The low levels of LiH₉¹¹⁺ as an octagonal umbrella

Nucleus 1 (charge 3) is at (0,0,0); nuclei 2–9 (charge 1) are at height z = −0.6, 1.95 from the z axis, at azimuths 0°, 45°, …, 315°; nucleus 10 (charge 1) is at (0,0,1.8). They are held fixed. An electron in ℝ³, at distances r₁, …, r₁₀ from them, has H = −½Δ − 3/r₁ − 1/r₂ − … − 1/r₁₀ in atomic units. Which levels lie below −4.205, and in what order?

Bounds are rounded outwards (lower ones down, upper ones up). Gaps come from the printed bounds, as does the estimate's percentage error, which is rounded down.

The point group C₈v makes the sites within {2–9} equivalent. Its 7 symmetry sectors are named here by a function that belongs to each, about the centroid, (s) being the invariant one and φ the azimuth; (x,y), (xy) and (cos 3φ) are 2-fold. The second level of (s) is called 2(s). One s orbital on each of the 10 sites spans 3×(s), (x,y), (xy), (cos 3φ) and (cos 4φ), and the 30 p orbitals span 4×(s), 5×(x,y), 3×(xy), 3×(cos 3φ), 2×(cos 4φ), (sin 4φ) and (sin 8φ).

Charge 3 alone has shells at −9/2, −9/8 and −1/2, and the others add −4.48 at its site. First-order perturbation theory within each shell is uncertified, and its states needn't resemble the true ones. Matched to each sector's levels by rank, it puts 1(s) near −8.976, 1(x,y) near −5.427, 2(s) near −5.380, 3(s) near −4.940, 1(xy) near −3.448, 4(s) near −3.302 and 2(x,y) near −3.297.

By Birman–Schwinger, the levels below −(2.9)²/2 are as many as the eigenvalues above 2.9 of Σ ZᵢPᵢₙ/n, where Zᵢ is site i's charge and Pᵢₙ projects on its shell n of Sturmians (hydrogen orbitals with exponent 2.9) in the inner product of −½Δ + 4.205. Past shell N, replacing 1/n by 0 can only lower that count, and by 1/(N+1) only raise it. The larger count is finite once 12/(N+1) < 2.9, from N = 4 on. Interval arithmetic gives these numbers of levels in each sector, and of states in all:
N | (s) | (x,y) | (xy) | others | states | time
2 | ≥1 | ≥0 | ≥0 | ≥0 | ≥1 | 10 ms
3 | ≥1 | ≥0 | ≥0 | ≥0 | ≥1 | 9 ms
4 | 1–7 | 0–4 | 0–2 | 0–2 | 1–22 | 30 ms
6 | 3–5 | 1–2 | 0–1 | 0–1 | 5–13 | 60 ms
8 | 4 | 2 | 1 | 0 | 10 | 0.2 s
So exactly 10 states, not counting spin, lie below −4.205.

Moving the exponent from 2.9 until a count changes encloses each level E.
level | N=4 (0.1 s) | N=8 (0.4 s) | N=13 (5.7 s) | functions | last gap/(−E)
1(s) | [−11.6, −6.3] | [−9.30, −8.58] | [−9.06, −8.86] | 667 | 2%
2(s) | [−6.58, −3.94] | [−5.79, −5.59] | [−5.722, −5.674] | 667 | 0.8%
3(s) | [−5.93, −3.50] | [−5.27, −5.14] | [−5.228, −5.202] | 667 | 0.5%
4(s) | [−5.59, −2.68] | [−4.44, −4.27] | [−4.377, −4.345] | 667 | 0.7%
1(x,y) | [−6.28, −4.09] | [−5.722, −5.671] | [−5.7095, −5.7015] | 1037 | 0.1%
2(x,y) | [−5.50, −2.55] | [−4.41, −4.27] | [−4.376, −4.362] | 1037 | 0.3%
1(xy) | [−5.71, −3.01] | [−4.83, −4.71] | [−4.804, −4.789] | 1019 | 0.3%
Of 14 pairs of levels in different sectors, these columns order 3, 12 and 12. N = 13 proves 1(s) < (2(s), 1(x,y), overlapping) < 3(s) < 1(xy) < (4(s), 2(x,y), overlapping).

The counts are also what Lehmann's method needs. If (H−λ)(H+4.205) is negative on the span of m independent trial functions of a sector, the top m of its counted levels lie above λ. With Ritz's upper bounds, even-tempered s, p, d and f Gaussians of that symmetry give
1(s) in [−8.979446, −8.979368], 2(s) in [−5.70167, −5.70151], 3(s) in [−5.21818, −5.21781] and 4(s) in [−4.3650, −4.3624] (231 functions, 40 s);
1(x,y) in [−5.70719, −5.70695] and 2(x,y) in [−4.3728, −4.3710] (208 functions, 160 s).
Taking the better of each pair of bounds, 1(s) < 1(x,y) < 2(s) < 3(s) < 1(xy) < 2(x,y) < 4(s).

The first excitation, to 1(x,y), costs between 3.27 and 3.28. The first-order estimate wrongly puts 4(s) below 2(x,y). The estimate −3.448 for 1(xy) is at least 28% too high.

With all lengths times 0.5, N = 13 gives 1(s) in [−13.458, −13.416], 1(x,y) in [−9.2840, −9.2783], 2(s) in [−8.745, −8.724], 3(s) in [−7.799, −7.770], 1(xy) in [−6.9034, −6.8951], 2(x,y) in [−5.9814, −5.9793] and 4(s) in [−6.1117, −6.1048]. So on the way 2(x,y) crosses 4(s).